Extending a lower bound as orbitals are added: 8 electrons in 7 orbitals of the molecule C=CNO with its C1–C2 bond stretched to 2.85 Å

The molecule C₂H₅NO (SMILES C=CNO, with its heavy atoms numbered from the left), with its C1–C2 bond stretched from 1.33 to 2.85 Å. Bond lengths in Å: C2–N 1.39; C2–H7 1.08. We keep 8 electrons in 7 localized RHF/6-31G orbitals, and freeze the other 24. Filled in the mean field: 1 = σ(C2–H7), 2 = π(C2–N), 3 = sp(C2), 4 = p(C1). Empty: 5 = π*(C2–N), 6 = p′(C1), 7 = σ*(C2–H7).

Let a_p and b_p remove an up and a down electron from orbital p, and E_pq = a_p†a_q + b_p†b_q. Then H = Σ h_pq E_pq + ½ Σ (pq|rs) (E_pq E_rs − δ_qr E_ps) is defined by these rounded integrals, with h_pq = h_qp and (pq|rs) = (qp|rs) = (rs|pq). Any others are set to zero. That can drop small repulsion integrals, apart from their mean field, which we add to h. With that and the rounding, this H is only a model of the active space. Energies are in millihartree.
h11 = −3189, h22 = −2665, h33 = −2952, h44 = −1852, h55 = −2761, h66 = −2056, h77 = −2267, h12 = −33, h13 = −133, h16 = −7, h17 = −322, h23 = −35, h24 = −6, h25 = −187, h27 = −19, h34 = 8, h35 = 1, h36 = 166, h37 = −17, h45 = −67, h57 = 5, h67 = 23
(11|11) = 702, (11|22) = 302, (11|33) = 417, (11|44) = 158, (11|55) = 472, (11|66) = 193, (11|77) = 644, (22|22) = 620, (22|33) = 310, (22|44) = 140, (22|55) = 412, (22|66) = 163, (22|77) = 299, (33|33) = 615, (33|44) = 225, (33|55) = 494, (33|66) = 288, (33|77) = 426, (44|44) = 539, (44|55) = 175, (44|66) = 508, (44|77) = 159, (55|55) = 558, (55|66) = 216, (55|77) = 461, (66|66) = 615, (66|77) = 194, (77|77) = 641
(13|13) = 19, (15|15) = 40, (17|17) = 159, (23|23) = 8, (25|25) = 90, (35|35) = 58, (36|36) = 37, (37|37) = 29, (46|46) = 32, (57|57) = 27
(11|12) = 9, (11|13) = 15, (11|16) = 15, (11|25) = 73, (11|27) = 10, (11|35) = −8, (11|36) = −61, (11|37) = 40, (11|45) = 17, (22|13) = −9, (22|16) = 9, (22|17) = 51, (22|25) = −109, (22|35) = 8, (22|36) = −38, (22|37) = −16, (22|45) = 14, (33|13) = 22, (33|17) = 104, (33|25) = 77, (33|36) = −82, (33|37) = −15, (33|45) = 16, (33|57) = −11, (44|16) = −13, (44|17) = 15, (44|25) = 15, (44|36) = 56, (44|45) = −26, (55|12) = 8, (55|13) = 19, (55|17) = 111, (55|25) = 59, (55|35) = 10, (55|36) = −74, (55|45) = 20, (66|16) = −16, (66|17) = 26, (66|25) = 22, (66|36) = 65, (66|37) = −8, (66|45) = −21, (77|13) = 9, (77|16) = 14, (77|17) = −13, (77|25) = 69, (77|36) = −63, (77|37) = 31, (77|45) = 16
(12|15) = 14, (12|35) = 8, (12|57) = 10, (13|17) = 16, (13|25) = 9, (13|37) = 17, (15|23) = 8, (15|27) = 9, (15|35) = 27, (15|57) = 29, (17|25) = 25, (17|36) = −22, (17|37) = −11, (23|35) = 19, (25|36) = −15, (27|57) = 9, (35|56) = −14, (35|57) = 18, (36|45) = −8

We have numbered the empty orbitals roughly in order of falling occupation, from a preliminary diagonalization of the whole active space. We begin with orbitals 1 to 6, dropping every term of H that has another, and then bring back orbital 7. H, E₀, the operators and the sums over orbitals always refer to the orbitals kept so far.

E₀ is the lowest energy of this finite-basis H for 8 electrons with total spin 0. ⟨H⟩ is linear in the moments γ_pq = ⟨E_pq⟩ and Γ(pq|rs) = ⟨E_pq E_rs⟩ − δ_qr γ_ps, the spin-free one- and two-electron reduced density matrices (RDMs). As H is real, we can take the state to be real, with γ_pq = γ_qp and Γ(pq|rs) = Γ(rs|pq) = Γ(qp|sr). Minimizing ⟨H⟩ over all values of the moments that meet a chosen set of necessary conditions is a semidefinite program, and gives a lower bound (the variational 2-RDM method, or bootstrap).

Our operators are the excitations E_pq, the triplet excitations M_pq = √6 b_p†a_q, the singlet pairs S_pq = b_q a_p + b_p a_q, the triplet pairs T_pq = √6 a_q a_p, the hole pairs S† and T†, and c_p = √2 a_p and c†. The square roots only clear fractions. Averaging a state over all directions of its spin leaves γ and Γ unchanged, so we always do so, for trial states too. Then γ and Γ determine the averages of our operators' products. Normal ordering gives
⟨E_pq†E_rs⟩ = δ_pr γ_qs + Γ(qp|rs)
⟨M_pq†M_rs⟩ = 3δ_pr γ_qs − Γ(qp|rs) − 2Γ(qs|rp)
⟨S_pq†S_rs⟩ = Γ(pr|qs) + Γ(ps|qr)
⟨T_pq†T_rs⟩ = Γ(pr|qs) − Γ(ps|qr)
For holes, add 2δ_pq w_rs + 2δ_rs w_pq − δ_ps w_rq − δ_rq w_ps to each Γ(pq|rs), where w = δ − γ.

The N-representability conditions that we impose are:
- Sum rules, two for the number of electrons and one for the total spin: Σ γ_pp = 8, Σ_r Γ(pq|rr) = 7γ_pq and Σ_r Γ(pr|rq) = −2γ_pq.
- Box bounds: 0 ≤ γ_pp ≤ 2, 0 ≤ Γ(pp|qq) ≤ 4, and any other γ is within ±1 and Γ within ±2.
- ⟨A†A⟩ ≥ 0 for each single operator A above.
- The square O†O has ⟨O†O⟩ ≥ 0 for every real combination O of the operators in a chosen basis, so that their moment matrix ⟨A†B⟩ is positive semidefinite. It has a block for each type of operator, and the constant 1 counts as type E. Complete blocks give the P (S, T), Q (S†, T†) and G (E, M) conditions.

This H is small enough to diagonalize, so we do that first. To make a trial state, we take the main kets of the exact lowest state, and optimize and round their amplitudes. This trial state, which we don't normalize, gives an upper bound. In its kets, pq creates the singlet pair a_p†b_q† + a_q†b_p†, and pp creates a_p†b_p†.
ψ = 50|11 22 33 44⟩ + 43|11 22 36 45⟩ + 32|11 22 33 45⟩ + 18|11 22 35 46⟩ − 14|11 22 33 66⟩ − 11|16 22 33 45⟩ + 8|11 22 36 44⟩ − 5|11 22 44 55⟩ − 5|11 26 33 45⟩ − 4|11 22 45 66⟩ − 4|11 33 44 55⟩ − 4|15 22 33 46⟩ + 3|11 22 55 66⟩ − 2|11 22 44 66⟩ − 2|11 25 33 46⟩ − 2|16 22 33 44⟩ + |11 25 36 44⟩
Its energy is U ≈ −12731.209, and its correlation energy, counted from its first ket, is 45. The orbitals hold 1.97, 1.99, 1.47, 1.23, 0.75 and 0.61 electrons, each rounded separately. By the gap we mean U minus the lower bound, and by a gain or loss a rise or fall of the lower bound. We also solve with complete blocks beforehand, and use that bound and E₀ to judge our progress and decide when to stop.

We start with the operators that come nearest to annihilating ψ, those whose ⟨A†A⟩ in ψ is under 0.5 times its average over all states with this number and spin:
Block E: E12, E13, E14, E15, E16, E21, E23, E24, E25, E26, E35, E46, E55, E66
Block M: M11, M12, M13, M14, M15, M16, M21, M22, M23, M24, M25, M26, M34, M36, M45, M56
Block S: S35, S46, S55, S66
Block S†: all but S34†, S36†, S45†, S46†, S55†, S56† and S66†
Block T: T36, T45, T46, T56
Block T†: all but T34†, T35†, T45†, T46† and T56†
Block c: c6
Block c†: c1†, c2†
The bound is then −15633.

At each step we look for single operators or small groups that would rule out the current minimizer, and shortlist them, mainly by cheap estimates that use ψ. We try each candidate by solving again, and keep the one that raises the bound most per operator. Those that we show or work through are picked afterwards: the winner, and a sample that favours large gains and violations. Choices are made before rounding, and ties or very near ties are broken arbitrarily. Gains, losses and computed bounds follow from the rounded gaps, so a very small gain or loss shows as zero. Moments, matrix entries, weights and other diagnostics are each rounded from unrounded values, so they can disagree in the last digits, or show as zero when small. Numbers are computed in floating point unless they are called proved. Proved bounds are rounded outwards, and the windows between them come from the printed numbers, as do percentages. By the minimizer we mean the optimal moments, taken near their analytic centre if they aren't unique.

In tables, O combines the new operators, and perhaps some already in the basis, so that its square has a negative average at the minimizer.

Steps 1 and 2, showing only what we keep:
step | gap | add | O | ⟨O†O⟩ | in ψ | gain
1 | 2902 | M33 | M33 + 0.8 M36 − 0.8 M45 | −16 | 1.5 | 663
2 | 2239 | S55† | S11† + S55† | −8.0 | 1.0 | 501

The dual solution is a certificate: it writes ⟨H⟩ as the bound plus nonnegative terms, such as weighted squares. A term's slack is its value in ψ, so the slacks add up to the gap and show where the bound, or ψ, falls short. In a tight certificate, an operator's square can therefore have a large weight only if the operator nearly annihilates ψ. A certificate's split into squares isn't unique, so squares that we quote in different places can come from different splits.

Step 3. The gap is 1738. We try 30 candidates, and show 10.
Slack in each block or other part of the certificate, leaving out any that rounds to zero: box bounds 1143, single operators 414, E 8, M 82, S 2, S† 50, T 34, T† 5.
Terms with most slack, taking at most one from each block: 260(2 − Γ(36|55)) has 430; the square of T46† with weight 150 has 247; 82(2 + Γ(45|55)) has 164.
(a) The minimizer has Γ(44|45) = 2 (0.40 in ψ; coefficient −52 in ⟨H⟩, counting every term with this moment), γ45 = −0.62 (0.40 in ψ; coefficient −134 in ⟨H⟩), Γ(44|55) = 1.92 (0.75 in ψ), γ44 = 1.00, γ55 = 1.08, Γ(44|44) = 0 and Γ(45|54) = −1.00. For O = M45 + 0.8 M44,
⟨O†O⟩ = [3γ55 − 2Γ(44|55) − Γ(45|54)] + 0.64[3γ44 − 3Γ(44|44)] + 1.6[3γ45 − 3Γ(44|45)] = 0.40 + 1.92 − 12.58 = −10.26, against 1.6 in ψ.
Adding M44 would constrain Γ(44|45) and Γ(25|44), whose box-bound terms have slack 16 + 4 = 20. It gains 57.
(b) The minimizer has Γ(36|66) = −2 (−0.05 in ψ; coefficient 130 in ⟨H⟩), Γ(36|55) = 2 (0.35 in ψ; coefficient −148 in ⟨H⟩), Γ(36|63) = −1.03 (0.27 in ψ; coefficient 37 in ⟨H⟩), γ66 = 1.19, Γ(55|55) = 0.17, Γ(55|66) = 1.38 and Γ(66|66) = 0.39. For O = E36 − 0.7 E55 + 0.7 E66,
⟨O†O⟩ = [γ66 + Γ(36|63)] + 0.49[γ55 + Γ(55|55)] + 0.49[γ66 + Γ(66|66)] − 1.4Γ(36|55) + 1.4Γ(36|66) − 0.98Γ(55|66) = 0.16 + 0.61 + 0.77 − 2.80 − 2.80 − 1.35 = −5.41, against 0.46 in ψ.
Adding E36 would constrain Γ(36|55) and Γ(36|66), whose box-bound terms have slack 430 + 35 = 465. It gains 308.
(c) The minimizer has Γ(25|36) = 2 (0.02 in ψ; coefficient −30 in ⟨H⟩), γ33 = 1.10, Γ(22|66) = 2.12, Γ(26|35) = 0, Γ(26|62) = −0.90, Γ(33|55) = 0.52 and Γ(35|53) = −0.03. For O = M26 + 0.8 M53,
⟨O†O⟩ = [3γ66 − 2Γ(22|66) − Γ(26|62)] + 0.64[3γ33 − 2Γ(33|55) − Γ(35|53)] − 1.6[2Γ(25|36) + Γ(26|35)] = 0.23 + 1.47 − 6.40 = −4.70, against 2.0 in ψ.
Adding M53 would constrain Γ(36|55), Γ(25|33), Γ(25|36) and Γ(35|56), whose box-bound terms have slack 430 + 104 + 59 + 56 = 649. It gains 127.
Gains from other candidates: E36, E54 and E63 → 687; E36 and E63 → 478; E63 → 246; M55 → 237; S36 → 85; S44 and S45 → 221; S45 → 137.
We keep E36, which moves an electron from p′(C1) to sp(C2).

Step 4. The gap is 1430. We try 30 candidates, and show 10.
The off-diagonal moments that lower the minimizer's energy most, relative to ψ, are Γ(25|33) = −2 (0.00 in ψ; coefficient 154 in ⟨H⟩), Γ(36|44) = −2 (0.49 in ψ; coefficient 112 in ⟨H⟩), Γ(36|55) = 1.98 (0.35 in ψ; coefficient −148 in ⟨H⟩) and Γ(11|36) = 1.88 (0.83 in ψ; coefficient −122 in ⟨H⟩).
add | O | ⟨O†O⟩ | in ψ | gain
E33, E44, E54 | E54 + 0.9 E33 − 0.9 E44 − 0.8 E36 | −16 | 1.5 | 923
E44 | E44 + 0.9 E36 − 0.7 E55 | −4.7 | 2.2 | 320
E63 | E36 + E63 − 0.8 E55 | −5.1 | 1.9 | 170
M35 | M56 + 0.8 M35 | −7.0 | 1.2 | 82
M44 | M36 − 0.8 M44 | −7.1 | 1.1 | 207
M63 | M36 − M63 | −11 | 2.6 | 188
S33 | S33 + 0.9 S66 | −6.6 | 1.7 | 82
S44 | S44 + 0.9 S66 | −6.6 | 0.58 | 63
S56 | S35 − S56 | −3.0 | 0.27 | 41
S66† | S44† + S66† | −8.0 | 1.2 | 138
We keep E44, which counts the electrons in p(C1). The new certificate has E44 in the square of E55 − 0.63 E36 − 0.54 E66 − 0.47 E44 + …, with weight 126, and its cross terms with E44 supply 75 of the coefficient 112 of Γ(36|44) in ⟨H⟩.

Steps 5 to 14, showing only what we keep:
step | gap | add | O | ⟨O†O⟩ | in ψ | gain
5 | 1110 | 1 | E25 − 0.7 E44 + 1 | −1.1 | 0.13 | 463
6 | 647 | E45 | E45 − 0.9 E44 + 0.9 E55 | −4.5 | 0.64 | 245
7 | 402 | E63 | E25 − 0.7 E63 | −2.0 | 0.83 | 171
8 | 230.6 | M35 | M35 + M56 | −11 | 1.6 | 61.3
9 | 169.3 | S44 | S44 + S66 | −7.8 | 0.54 | 60.2
10 | 109.1 | S56 | S35 − 0.9 S56 | −2.7 | 0.20 | 36.1
11 | 73.0 | E54 | E55 + 0.9 E54 − 0.8 E36 | −1.1 | 2.0 | 16.0
12 | 57.0 | E52 | E13 + 0.7 E52 | −2.1 | 0.65 | 6.9
13 | 50.1 | S66† | S33† + 0.5 S66† | −0.51 | 0.31 | 6.6
14 | 43.5 | S36† | S36† + 0.9 S44† + 0.9 S66† | −0.91 | 0.25 | 4.3

With 14 operators added, the gap is 39.2. We stop here to keep the program small. We try removing each operator in turn, and drop 15 that add little. We keep these, with a gap of 41.5:
Block E: 1, E13, E14, E16, E21, E23, E24, E25, E26, E35, E36, E44, E45, E46, E52, E54, E55, E63, E66
Block M: M11, M12, M13, M14, M15, M16, M21, M22, M23, M24, M25, M33, M34, M35, M36, M45, M56
Block S: S35, S44, S46, S55, S56, S66
Block S†: all but S24†, S34†, S45†, S46† and S56†
Block T: T36, T46
Block T†: T14†, T15†, T24†, T25†

The sum-of-squares certificate for the conditions that we chose, rounded to rational numbers and verified in exact arithmetic, proves E₀ ≥ −12772.8.

With the trial state, we have proved −12772.8 ≤ E₀ ≤ −12731.2, a window of 41.6, or 92% of ψ's correlation energy. Our earlier diagonalization gave E₀ ≈ −12733.6, so the lower bound is off by 39.2 and the upper by 2.4.

Now bring back orbital 7, σ*(C2–H7). That can lower E₀, so the last lower bound need not hold.

As before, we first diagonalize H, solve with complete blocks, and make a trial state:
ψ = 50|11 22 33 44⟩ + 46|11 22 36 45⟩ + 35|11 22 33 45⟩ + 19|11 22 35 46⟩ − 14|11 22 33 66⟩ − 11|16 22 33 45⟩ + 8|11 22 36 44⟩ − 5|11 26 33 45⟩ − 4|11 22 44 55⟩ − 4|11 22 45 66⟩ − 4|11 33 44 55⟩ − 4|15 22 33 46⟩ − 4|22 33 44 77⟩ − 4|22 36 45 77⟩ + 3|11 22 55 66⟩ − 3|22 33 45 77⟩ − 2|11 22 33 55⟩ − 2|11 22 44 66⟩ − 2|11 25 33 46⟩ − 2|16 22 33 44⟩ − 2|22 35 46 77⟩ + |11 22 34 57⟩ + |11 25 36 44⟩ + |14 22 33 57⟩ − |15 22 36 47⟩ − |16 22 34 57⟩ + |17 22 36 44⟩ + |17 22 45 66⟩ + |22 33 45 67⟩ + |22 33 66 77⟩
Its energy is U ≈ −12747.652, and its correlation energy, counted from its first ket, is 62. The orbitals hold 1.95, 1.99, 1.45, 1.20, 0.77, 0.61 and 0.02 electrons, each rounded separately.

With the basis that we have, the bound is −16315.

No operator in the basis acts on the new orbital yet. So for as long as box bounds account for over 30% of the gap, we try whole classes of operators that do, and keep the class that gains most per operator if it closes at least a fifth of the gap. The gap is 3567.
Slack by part: box bounds 3482, single operators 9, E 33, M 22, S 5, S† 14, T† 2.
Off the diagonal, the energy is lowered most by Γ(17|55) = −2 (−0.01 in ψ; coefficient 222 in ⟨H⟩), Γ(17|33) = −2 (−0.01 in ψ; coefficient 208 in ⟨H⟩), Γ(17|17) = −2 (−0.16 in ψ; coefficient 159 in ⟨H⟩) and Γ(17|22) = −2 (−0.01 in ψ; coefficient 102 in ⟨H⟩).
add | gain
E17, E27, E37, E47, E57, E67 | 1213
E17, E27, E37, E47, E57, E67, E71, E72, E73, E74, E75, E76, E77 | 2351
E71, E72, E73, E74, E75, E76 | 923
M17, M27, M37, M47, M57, M67 | 1228
M17, M27, M37, M47, M57, M67, M71, M72, M73, M74, M75, M76, M77 | 2902
M71, M72, M73, M74, M75, M76 | 1219
S17, S27, S37, S47, S57, S67, S77 | 650
S17†, S27†, S37†, S47†, S57†, S67†, S77† | 2155
T17, T27, T37, T47, T57, T67 | 44
T17†, T27†, T37†, T47†, T57†, T67† | 20
We keep S17†, S27†, S37†, S47†, S57†, S67† and S77†.

The gap is 1412.
Off the diagonal, the energy is lowered most by Γ(17|55) = −2 (−0.01 in ψ; coefficient 222 in ⟨H⟩), Γ(17|33) = −2 (−0.01 in ψ; coefficient 208 in ⟨H⟩) and Γ(11|37) = −2 (−0.01 in ψ; coefficient 80 in ⟨H⟩).
add | gain
E17, E27, E37, E47, E57, E67 | 1103
E17, E27, E37, E47, E57, E67, E71, E72, E73, E74, E75, E76, E77 | 1311
E71, E72, E73, E74, E75, E76 | 779
M17, M27, M37, M47, M57, M67 | 422
M17, M27, M37, M47, M57, M67, M71, M72, M73, M74, M75, M76, M77 | 940
M71, M72, M73, M74, M75, M76 | 377
S17, S27, S37, S47, S57, S67, S77 | 143
T17, T27, T37, T47, T57, T67 | 27
T17†, T27†, T37†, T47†, T57†, T67† | 270
We keep E17, E27, E37, E47, E57 and E67.

Steps 1 to 5, showing only what we keep:
step | gap | add | O | ⟨O†O⟩ | in ψ | gain
1 | 309 | E33 | E27 − 0.6 E33 | −1.3 | 0.85 | 110
2 | 198.8 | E77 | E77 + 0.7 E37 − 0.7 E57 | −1.1 | 0.04 | 51.5
3 | 147.3 | E75 | E21 + 0.9 E75 | −3.2 | 0.63 | 21.1
4 | 126.2 | E71 | E17 − 0.7 E37 + 0.3 E71 | −0.10 | 0.10 | 20.9
5 | 105.3 | E76 | E67 − 0.8 E76 | −1.4 | 0.40 | 15.3

If a square averages to −v at the minimizer, forcing it up to zero should raise the bound by about kv²/2, where k is its stiffness. A new operator often gains more than that, since it allows other squares too. One extra solve gives the stiffness of every square: 1/k = gᵀ(∇²Φ)⁻¹g, where g is the gradient of that average with respect to the independent moments, and Φ = −μ Σ log det is the interior-point solver's barrier, summed over the blocks and scalar inequalities, at the central path's point with μ = gap/200. These estimates can be a poor guide, so we leave them out at steps where box bounds account for much of the gap.

Step 6. The gap is 90.0. We try 30 candidates, and show 10.
Slack by part: single operators 4, E 34, M 6, S 4, S† 36, T 6.
Terms with most slack: the square of S11† + 0.91 S33† + 0.31 S55† + 0.29 S77† + … with weight 39 has 13; the square of E44 + 0.98 E66 − 0.64 E17 − 1.66 + … with weight 115 has 8; the square of T36 + 0.76 T46 with weight 5.2 has 6.
(a) The minimizer has Γ(34|77) = −1.26 (0.00 in ψ; coefficient 0 in ⟨H⟩), γ44 = 1.25, γ77 = 0.06, Γ(34|43) = −0.82 and Γ(77|77) = 0.01. For O = E77 + 0.9 E34,
⟨O†O⟩ = [γ77 + Γ(77|77)] + 0.81[γ44 + Γ(34|43)] + 1.8Γ(34|77) = 0.07 + 0.35 − 2.27 = −1.85, against 0.61 in ψ.
Adding E34 would give the enlarged matrix the lowest eigenvalue −1.8, whose eigenvector's square has stiffness 5.5, which suggests a gain of 8.9. It gains 11.2.
(b) The minimizer has Γ(56|67) = 0.25 (0.00 in ψ; coefficient 0 in ⟨H⟩) and Γ(35|56) = 0.17 (0.00 in ψ; coefficient −28 in ⟨H⟩). For A = S67, B = S35 and C = S56,
⟨A†A⟩ = Γ(66|77) + Γ(67|76) = 0.05
⟨A†B⟩ = Γ(36|57) + Γ(37|56) = −0.05, ⟨B†B⟩ = Γ(33|55) + Γ(35|53) = 0.20
⟨A†C⟩ = Γ(56|67) + Γ(57|66) = 0.27, ⟨B†C⟩ = Γ(35|56) + Γ(36|55) = 0.35, ⟨C†C⟩ = Γ(55|66) + Γ(56|65) = 0.62
So O = A + 0.8B − 0.7C has ⟨O†O⟩ = −0.37, against 0.12 in ψ.
Adding S67 would give eigenvalue −0.22 and stiffness 9.1, so we expect 0.2. It gains 0.4.
(c) The minimizer has γ34 = −0.79 (0.00 in ψ; coefficient 16 in ⟨H⟩). For A = T45† and B = T35†,
⟨A†A⟩ = 6 − 3γ44 − 3γ55 + Γ(44|55) − Γ(45|54) = 0.28
⟨A†B⟩ = −3γ34 + Γ(34|55) − Γ(35|54) = 2.08, ⟨B†B⟩ = 6 − 3γ33 − 3γ55 + Γ(33|55) − Γ(35|53) = 0.88
So O = A − 0.9B has ⟨O†O⟩ = −2.8, against 1.2 in ψ.
Adding T35† and T45† would give eigenvalue −1.6 and stiffness 7.5, so we expect 10. They gain 8.9, and separately they gain 1.5 and 0.1.
Gains from other candidates: E43 → 9.0; M77 → 4.5; S45 → 0.3; S47 → 0.6; S34† → 11.1; T37 and T47 → 5.6; T36† and T46† → 5.6.
We keep E34, which moves an electron from p(C1) to sp(C2).

Step 7. The gap is 78.8. We try 30 candidates, and show 13.
(a) The minimizer has Γ(34|36) = −0.34 (0.00 in ψ; coefficient 0 in ⟨H⟩), γ33 = 1.55, γ44 = 1.29, γ66 = 0.60, Γ(33|33) = 1.20, Γ(44|66) = 0.47 and Γ(46|64) = −0.43. For O = S33† + S46†,
⟨O†O⟩ = [4 − 4γ33 + 2Γ(33|33)] + [2 − γ44 − γ66 + Γ(44|66) + Γ(46|64)] + 4Γ(34|36) = 0.20 + 0.15 − 1.36 = −1.01, against 0.23 in ψ.
Adding S46† would give eigenvalue −0.67 and stiffness 1.2, so we expect 0.3. It gains 1.1.
(b) The minimizer has Γ(35|65) = 0.23 (−0.01 in ψ; coefficient −28 in ⟨H⟩), Γ(33|66) = 0.63, Γ(36|63) = 0.18 and Γ(55|55) = 0.02. For O = S55 − 0.5 S36,
⟨O†O⟩ = 2Γ(55|55) + 0.25[Γ(33|66) + Γ(36|63)] − 2Γ(35|65) = 0.04 + 0.20 − 0.46 = −0.22, against 0.27 in ψ.
Adding S36 would give eigenvalue −0.21 and stiffness 49, so we expect 1.1. It gains 1.7.
(c) The minimizer has Γ(11|37) = −0.103 (−0.01 in ψ; coefficient 80 in ⟨H⟩), Γ(37|77) = −0.024 (0.001 in ψ; coefficient 62 in ⟨H⟩), γ77 = 0.0575 (0.02 in ψ), γ11 = 1.915, γ37 = −0.049, Γ(11|11) = 1.876, Γ(11|77) = 0.005, Γ(37|73) = −0.031 and Γ(77|77) = 0.023. For O = E77 + 0.8 E37 + 0.7 E11 − 1.3,
⟨O†O⟩ = [γ77 + Γ(77|77)] + 0.64[γ77 + Γ(37|73)] + 0.49[γ11 + Γ(11|11)] + 1.69 + 1.6Γ(37|77) + 1.4Γ(11|77) − 2.6γ77 + 1.12Γ(11|37) − 2.08γ37 − 1.82γ11 = 3.645 (diagonal) − 3.680 (cross terms) = −0.035, against 0.029 in ψ.
Adding E11 would give eigenvalue −0.066 and stiffness 560, so we expect 1.2. It gains 5.6.
Gains from other candidates: E22 → 5.6; E43 → 3.9; E64 → 2.3; M37, M44 and M66 → 4.7; M43 → 0.2; M46 → 0.1; M63 and M66 → 2.0; M66 → 2.0; T67 → 0.7; T36† and T45† → 1.6.
We keep E11, which counts the electrons in σ(C2–H7).

Step 8. The gap is 73.2. We try 30 candidates, and show 8.
Off the diagonal, the energy is lowered most by Γ(17|17) = −0.29 (−0.16 in ψ; coefficient 159 in ⟨H⟩), Γ(33|36) = 0.56 (0.48 in ψ; coefficient −164 in ⟨H⟩), γ25 = 0.035 (0.003 in ψ; coefficient −374 in ⟨H⟩) and Γ(17|33) = −0.07 (−0.01 in ψ; coefficient 208 in ⟨H⟩).
add | lowest eigenvector of the enlarged matrix | eigenvalue −v | eigenvector's square in ψ | k | kv²/2 | gain
E65 | 0.6 E65 + 0.5 E77 − 0.4 E44 − 0.3 E67 + … | −0.48 | 0.35 | 1.0 | 0.1 | 1.2
E73 | 0.7 E37 − 0.4 E17 + 0.3 E73 − 0.2 E76 + … | −0.093 | 0.10 | 220 | 1.0 | 4.0
M43 | 0.7 M36 − 0.6 M43 + 0.3 M33 − 0.2 M45 + … | −0.64 | 0.59 | 0.42 | 0.1 | 0.1
M46 | 0.8 M45 + 0.6 M46 + 0.2 M34 + 0.2 M35 + … | −0.71 | 0.45 | 0.43 | 0.1 | 0.0
M66 | 0.5 M45 − 0.5 M33 − 0.5 M66 − 0.3 M34 + … | −0.35 | 0.32 | 17 | 1.0 | 1.8
S57 | 0.8 S57 + 0.5 S55 + 0.3 S56 + 0.2 S35 + … | −0.18 | 0.11 | 14 | 0.2 | 2.4
S45† | 0.5 S36† − 0.5 S45† + 0.4 S44† − 0.4 S55† + … | −0.36 | 0.16 | 0.38 | <0.1 | 1.0
S46† | 0.7 S46† + 0.7 S33† + 0.2 S66† + 0.1 S44† + … | −0.75 | 0.18 | 1.0 | 0.3 | 1.1
We keep E73, which moves an electron from sp(C2) to σ*(C2–H7).

Step 9. The gap is 69.2. We try 29 candidates, and show 8.
add | eigenvector | −v | in ψ | k | kv²/2 | gain
E43 | 0.5 E43 − 0.5 E47 + 0.4 E36 − 0.3 E33 + … | −0.33 | 0.29 | 10 | 0.5 | 3.7
E56 | 0.6 E56 + 0.5 E77 − 0.4 E44 + 0.3 E57 + … | −0.65 | 0.29 | 1.1 | 0.2 | 3.2
M43 | 0.7 M36 − 0.6 M43 + 0.3 M33 − 0.2 M45 + … | −0.63 | 0.58 | 0.36 | 0.1 | 0.1
M46 | 0.8 M45 + 0.6 M46 + 0.2 M34 − 0.1 M36 + … | −0.81 | 0.49 | 0.41 | 0.1 | 0.1
S36 | 0.9 S55 − 0.4 S36 − 0.2 S46 − 0.2 S35 + … | −0.17 | 0.18 | 56 | 0.8 | 1.6
S34† | 0.6 S34† + 0.4 S36† + 0.4 S14† + 0.4 S35† + … | −0.25 | 0.25 | 7.8 | 0.2 | 3.4
S46† | 0.7 S46† + 0.7 S33† + 0.2 S66† + 0.1 S44† + … | −0.74 | 0.16 | 1.0 | 0.3 | 1.2
T67 | 0.8 T67 + 0.5 T36 + 0.2 T46 | −0.10 | 0.16 | 57 | 0.3 | 0.5
We keep E43, which moves an electron from sp(C2) to p(C1). The new certificate has E43 in the square of E47 − 0.66 E44 − 0.39 E43 + 0.67 + …, with weight 14, and its cross terms with E43 supply −11 of the coefficient −34 of γ37 in ⟨H⟩.

Step 10. The gap is 65.5. We try 29 candidates, and show 7.
Terms with most slack: the square of S33† + 0.98 S11† + 0.84 S17† + 0.46 S55† + … with weight 29 has 8; the square of E44 − 0.99 E17 + 0.8 E66 − 1.39 + … with weight 65 has 7.
(a) The minimizer has γ55 = 0.61 (0.77 in ψ) and Γ(33|33) = 1.21 (0.92 in ψ). For A = M45, B = M66, C = M33 and D = M35,
⟨A†A⟩ = 3γ55 − 2Γ(44|55) − Γ(45|54) = 0.10
⟨A†B⟩ = −Γ(45|66) − 2Γ(46|65) = 0.22, ⟨B†B⟩ = 3γ66 − 3Γ(66|66) = 1.24
⟨A†C⟩ = −Γ(33|45) − 2Γ(34|53) = 0.14, ⟨B†C⟩ = −Γ(33|66) − 2Γ(36|63) = −1.03, ⟨C†C⟩ = 3γ33 − 3Γ(33|33) = 1.07
⟨A†D⟩ = −2Γ(34|55) − Γ(35|54) = 0.10, ⟨B†D⟩ = −Γ(35|66) − 2Γ(36|65) = −0.43, ⟨C†D⟩ = 3γ35 − 3Γ(33|35) = 0.00, ⟨D†D⟩ = 3γ55 − 2Γ(33|55) − Γ(35|53) = 0.89
So O = A − 0.8B − 0.7C − 0.4D has ⟨O†O⟩ = −0.50, against 0.88 in ψ.
Adding M66 would give eigenvalue −0.28 and stiffness 12, so we expect 0.5. It gains 1.0.
(b) The minimizer has γ55 = 0.61 (0.77 in ψ), Γ(15|57) = −0.19 (−0.04 in ψ; coefficient 58 in ⟨H⟩), Γ(15|75) = −0.07 (0.00 in ψ; coefficient 58 in ⟨H⟩), γ77 = 0.04, Γ(15|51) = −0.60, Γ(57|57) = −0.09 and Γ(57|75) = −0.01. For O = E15 + 0.8 E57 + 0.4 E75,
⟨O†O⟩ = [γ55 + Γ(15|51)] + 0.64[γ77 + Γ(57|75)] + 0.16[γ55 + Γ(57|75)] + 1.6Γ(15|75) + 0.8Γ(15|57) + 0.64Γ(57|57) = 0.010 + 0.019 + 0.096 − 0.112 − 0.152 − 0.058 = −0.197, against 0.11 in ψ.
Adding E15 would give eigenvalue −0.16 and stiffness 8.6, so we expect 0.1. It gains 3.6.
Gains from other candidates: M57 → 1.2; S33 and S36 → 4.7; S33, S36 and S77 → 6.3; S36 → 2.3; S45 → 0.3.
We keep E15, which moves an electron from π*(C2–N) to σ(C2–H7). Since E15 puts an electron into the nearly full σ(C2–H7), it nearly annihilates ψ, and its square averages to only 0.010 there. The new certificate has E15 in the square of E15 + 0.59 E57 + 0.37 E35 + 0.4 + …, with weight 42, and its cross terms with E15 supply 50 of the coefficient 58 of Γ(15|75) in ⟨H⟩.

Step 11. The gap is 61.9. We try 30 candidates, and show 9.
Slack by part: single operators 5, E 30, M 4, S 3, S† 20.
add | eigenvector | −v | in ψ | k | kv²/2 | gain
E31 | 0.5 E33 − 0.4 E77 − 0.4 E36 − 0.3 E31 + … | −0.044 | 0.069 | 93 | 0.1 | 2.6
E53, E56, E65 | 0.5 E56 + 0.3 E65 − 0.3 E35 − 0.3 E53 + … | −0.53 | 0.22 | 1.3 | 0.2 | 9.2
E56 | 0.5 E56 − 0.3 E35 + 0.3 E57 + 0.3 E46 + … | −0.32 | 0.24 | 3.7 | 0.2 | 2.8
M44 | 0.7 M45 − 0.5 M36 + 0.3 M44 − 0.2 M35 + … | −0.16 | 0.37 | 5.8 | 0.1 | 0.3
M63 | 0.5 M45 + 0.4 M63 + 0.4 M33 + 0.4 M34 + … | −0.43 | 0.25 | 0.14 | <0.1 | 0.4
M66 | 0.6 M45 − 0.5 M66 − 0.4 M33 − 0.3 M35 + … | −0.28 | 0.37 | 13 | 0.5 | 0.9
S33, S36 | 0.6 S55 − 0.5 S36 + 0.3 S33 − 0.3 S46 + … | −0.49 | 0.13 | 30 | 3.6 | 6.0
S37 | 0.6 S37 − 0.6 S46 − 0.4 S66 − 0.4 S35 + … | −0.051 | 0.051 | 48 | 0.1 | 0.3
S34†, S45†, S46† | 0.6 S46† − 0.5 S33† + 0.4 S34† − 0.3 S45† + … | −0.54 | 0.060 | 3.2 | 0.5 | 6.3
We keep E53, E56 and E65.

Step 12. The gap is 52.7. We try 29 candidates, and show 8.
Off the diagonal, the energy is lowered most by Γ(33|36) = 0.59 (0.48 in ψ; coefficient −164 in ⟨H⟩), Γ(17|17) = −0.27 (−0.16 in ψ; coefficient 159 in ⟨H⟩) and γ25 = 0.05 (0.00 in ψ; coefficient −374 in ⟨H⟩).
add | eigenvector | −v | in ψ | k | kv²/2 | gain
E31 | 0.5 E33 − 0.4 E77 − 0.3 E11 − 0.3 E31 + … | −0.042 | 0.041 | 40 | <0.1 | 3.2
E64 | 0.6 E64 + 0.6 E34 + 0.3 E46 − 0.2 E65 + … | −0.20 | 0.14 | 31 | 0.6 | 1.6
M43 | 0.6 M36 + 0.4 M43 + 0.3 M34 + 0.3 M33 + … | −0.16 | 0.46 | 5.2 | 0.1 | 0.1
M63 | 0.6 M45 + 0.5 M33 + 0.5 M63 + 0.4 M34 + … | −0.57 | 0.26 | 5.4 | 0.9 | 1.1
S37 | 0.6 S37 − 0.6 S66 − 0.4 S46 − 0.2 S44 + … | −0.090 | 0.033 | 53 | 0.2 | 0.3
S45 | 0.6 S66 + 0.6 S44 − 0.5 S45 − 0.3 S55 + … | −0.30 | 0.13 | 10 | 0.5 | 1.2
S34†, S46† | 0.6 S46† − 0.6 S33† + 0.4 S34† + 0.2 S13† + … | −0.55 | 0.048 | 5.9 | 0.9 | 3.3
S45† | 0.8 S44† − 0.4 S45† − 0.3 S55† + 0.2 S66† + … | −0.16 | 0.21 | 4.9 | 0.1 | 1.0
We keep E31, which moves an electron from σ(C2–H7) to sp(C2). The new certificate has E31 in the square of E77 + 0.91 E11 + 0.32 E31 − 0.21 E33 − 1.27 + …, with weight 89, and its cross terms with E31 supply −85 of the coefficient −266 of γ13 in ⟨H⟩.

With 27 operators added, the gap is 49.5. We stop here to keep the program small. We try removing each operator in turn, and drop 30 that add little. We keep these, with a gap of 52.3:
Block E: all but E12, E22, E32, E41, E42, E51, E61, E62, E64, E72 and E74
Block S: S55, S66
Block S†: all but S24†, S26†, S27†, S34†, S45†, S46†, S56† and S67†

The sum-of-squares certificate for the conditions that we chose, rounded to rational numbers and verified in exact arithmetic, proves E₀ ≥ −12800.0. These are some of its main squares:
weight | operator | slack
345 | E17 − 0.17 E77 + 0.14 E71 + 0.16 + … | 4
202 | E66 + 0.94 E44 + 0.47 E36 − 1.39 + … | 3
108 | S11† + 0.17 S25† + 0.14 S77† + 0.13 S13† + … | 3
99 | E77 + 0.93 E11 + 0.42 E37 − 1.91 + … | 1
69 | E25 + 0.19 E33 − 0.16 E37 + 0.15 E55 + … | 1
To see why E17 and E71 go together, note that E17|22 36 45 77⟩ = E71|11 22 36 45⟩. These kets have amplitudes −4 and 46 in ψ, so they cancel in E17 + 0.087 E71. Its square averages to 0.0028 in ψ, against 0.016 for E17 alone.
Note that S11†|22 36 45 77⟩ = S77†|11 22 36 45⟩. These kets have amplitudes −4 and 46 in ψ, so they cancel in S11† + 0.087 S77†. Its square averages to 0.0031 in ψ, against 0.028 for S11† alone.
Since E25 puts an electron into the nearly full π(C2–N), it nearly annihilates ψ, and its square averages to only 0.0034 there.

With the trial state, we have proved −12800.0 ≤ E₀ ≤ −12747.6, a window of 52.4, or 85% of ψ's correlation energy. Our earlier diagonalization gave E₀ ≈ −12752.0, so the lower bound is off by 48.0 and the upper by 4.4.

Here is a summary, with the gaps that complete blocks would leave, alone and with the T1 and T2 conditions (⟨O†O + OO†⟩ ≥ 0 for every cubic O):
orbitals | operators kept | gap | with P, Q and G | with T1 and T2 too
6 | 64 | 41.5 | 12.88 | 2.879
7 | 61 | 52.3 | 23.89 | 5.55